Barta and Temple with polynomials for a quadratic-plus-quartic potential in a box

(a) A particle in the interval |x| < 1, with ψ = 0 on the boundary, has H = −d²/dx² + V with V = 2x² + 20x⁴ (ħ²/2m = 1). E₀ is its lowest energy. Enclose E₀.
(b) As in (a), with V = 12x² + 20x⁴.

Bounds are rounded outwards (lower ones down, upper ones up), the second level without V is rounded down, and energy variances are rounded up. Gaps and percentages come from the rounded numbers as printed.

(a) The ground state has no node, so work among even states. By symmetry all formulas are written for x > 0.

If ψ > 0 inside, Barta's inequality gives E₀ ≥ inf U, where U = Hψ/ψ.

For ψ = (1 − x²)(1 − x²/5) = 1 − 6x²/5 + x⁴/5, Hψ = 12/5 − 2x²/5 + 88x⁴/5 − 118x⁶/5 + 4x⁸, and
  (5 − x²)(U − 12/5) = 62x²/5 + 98x⁴ − 20x⁶ = x⁴(98 − 20x²) + 62x²/5 ≥ 0
so E₀ ≥ 12/5 = 2.4.

For ψ = (1 − x²)(1 − 5x²/8 + x⁴/4) = 1 − 13x²/8 + 7x⁴/8 − x⁶/4, Hψ = 13/4 − 17x²/2 + 97x⁴/4 − 123x⁶/4 + 17x⁸ − 5x¹⁰, and
  (1 − x)(1 + x)(8 − 5x² + 2x⁴)(U − 61/20) = 8/5 − 567x²/20 + 3453x⁴/20 − 2399x⁶/10 + 136x⁸ − 40x¹⁰ = (x² − 1/10)²[(1 − x²)[40(x² − 11/10)² + 155/2] + 61/25] + (1 − x²)(293/1000 − x²/4) + 59/2500 ≥ 0
so E₀ ≥ 61/20 = 3.05.

Without V the second level of this sector is 9π²/4 > 22. As
  V = 2x² + 20x⁴ ≥ 0
H's second level is E₁ ≥ 22 = ρ. If E₁ ≥ ρ, then (H − E₀)(H − ρ) ≥ 0, so a state of mean energy η < ρ and variance σ² gives Temple's bounds η − σ²/(ρ − η) ≤ E₀ ≤ η.

For ψ = 1 − 3x²/2 + x⁴/2, (H − 3)ψ = x²/2 + 31x⁴/2 − 29x⁶ + 10x⁸. Averaging over the normalized measure, ⟨xⁿ⟩ = 1/(n + 1). Then
  ‖ψ‖² = ⟨1 − 3x² + 13x⁴/4 − 3x⁶/2 + x⁸/4⟩ = 1 − 1 + 13/20 − 3/14 + 1/36 = 146/315
  (ψ, (H − 3)ψ) = ⟨x²/2 + 59x⁴/4 − 52x⁶ + 245x⁸/4 − 59x¹⁰/2 + 5x¹²⟩ = 1/6 + 59/20 − 52/7 + 245/36 − 59/22 + 5/13 = 8849/45045
  ‖(H − 3)ψ‖² = ⟨x⁴/4 + 31x⁶/2 + 845x⁸/4 − 889x¹⁰ + 1151x¹² − 580x¹⁴ + 100x¹⁶⟩ = 1/20 + 31/14 + 845/36 − 889/11 + 1151/13 − 116/3 + 100/17 = 514957/765765
so η = 3 + (8849/45045)/(146/315) = 71483/20878 and σ² = (514957/765765)/(146/315) − (8849/20878)² < 1.28. Thus E₀ ≥ 71483/20878 − 1.28/(22 − 71483/20878) > 3.354.

So 3.354 ≤ E₀ ≤ 3.424, a gap of 2.7% of the kinetic energy (2.59). Numerically (uncertified) E₀ ≈ 3.4048. On the same scale the lower bounds 2.400, 3.050 and 3.354 miss it by 39%, 14% and 2.0%, and the upper by 0.74%.

(b) For ψ = (1 − x²)(1 − 119x²/100 + 61x⁴/100) = 1 − 219x²/100 + 9x⁴/5 − 61x⁶/100, Hψ = 219/50 − 48x²/5 + 601x⁴/50 − 111x⁶/5 + 717x⁸/25 − 61x¹⁰/5, and
  (1 − x)(1 + x)(100 − 119x² + 61x⁴)(U − 35/8) = 1/2 − 15x²/8 + 829x⁴/2 − 15625x⁶/8 + 2868x⁸ − 1220x¹⁰ = (225/128)(x² − 8/15)² + x⁴(x² − 1/2)²(1648 − 1220x²) + x⁴(95/128 − x²/8) ≥ 0
so E₀ ≥ 35/8 = 4.375.

As
  V = 12x² + 20x⁴ ≥ 0
H's second level is E₁ ≥ 22 = ρ.

For ψ = 1 − 3x²/2 + x⁴/2, (H − 5)ψ = −2 + 27x²/2 − x⁴/2 − 24x⁶ + 10x⁸. Averaging over the normalized measure, ⟨xⁿ⟩ = 1/(n + 1). Then
  ‖ψ‖² = ⟨1 − 3x² + 13x⁴/4 − 3x⁶/2 + x⁸/4⟩ = 1 − 1 + 13/20 − 3/14 + 1/36 = 146/315
  (ψ, (H − 5)ψ) = ⟨−2 + 33x²/2 − 87x⁴/4 − 33x⁶/2 + 183x⁸/4 − 27x¹⁰ + 5x¹²⟩ = −2 + 11/2 − 87/20 − 33/14 + 61/12 − 27/11 + 5/13 = −2909/15015
  ‖(H − 5)ψ‖² = ⟨4 − 54x² + 737x⁴/4 + 165x⁶/2 − 2751x⁸/4 + 294x¹⁰ + 566x¹² − 480x¹⁴ + 100x¹⁶⟩ = 4 − 18 + 737/20 + 165/14 − 917/12 + 294/11 + 566/13 − 32 + 100/17 = 604223/255255
so η = 5 + (−2909/15015)/(146/315) = 95663/20878 and σ² = (604223/255255)/(146/315) − (8727/20878)² < 4.94. Thus E₀ ≥ 95663/20878 − 4.94/(22 − 95663/20878) > 4.298.

So 4.375 ≤ E₀ ≤ 4.583, a gap of 7.4% of the kinetic energy (2.81). Numerically (uncertified) E₀ ≈ 4.4157. On the same scale the lower bounds 4.375 and 4.298 miss it by 1.4% and 4.2%, and the upper by 6.0%.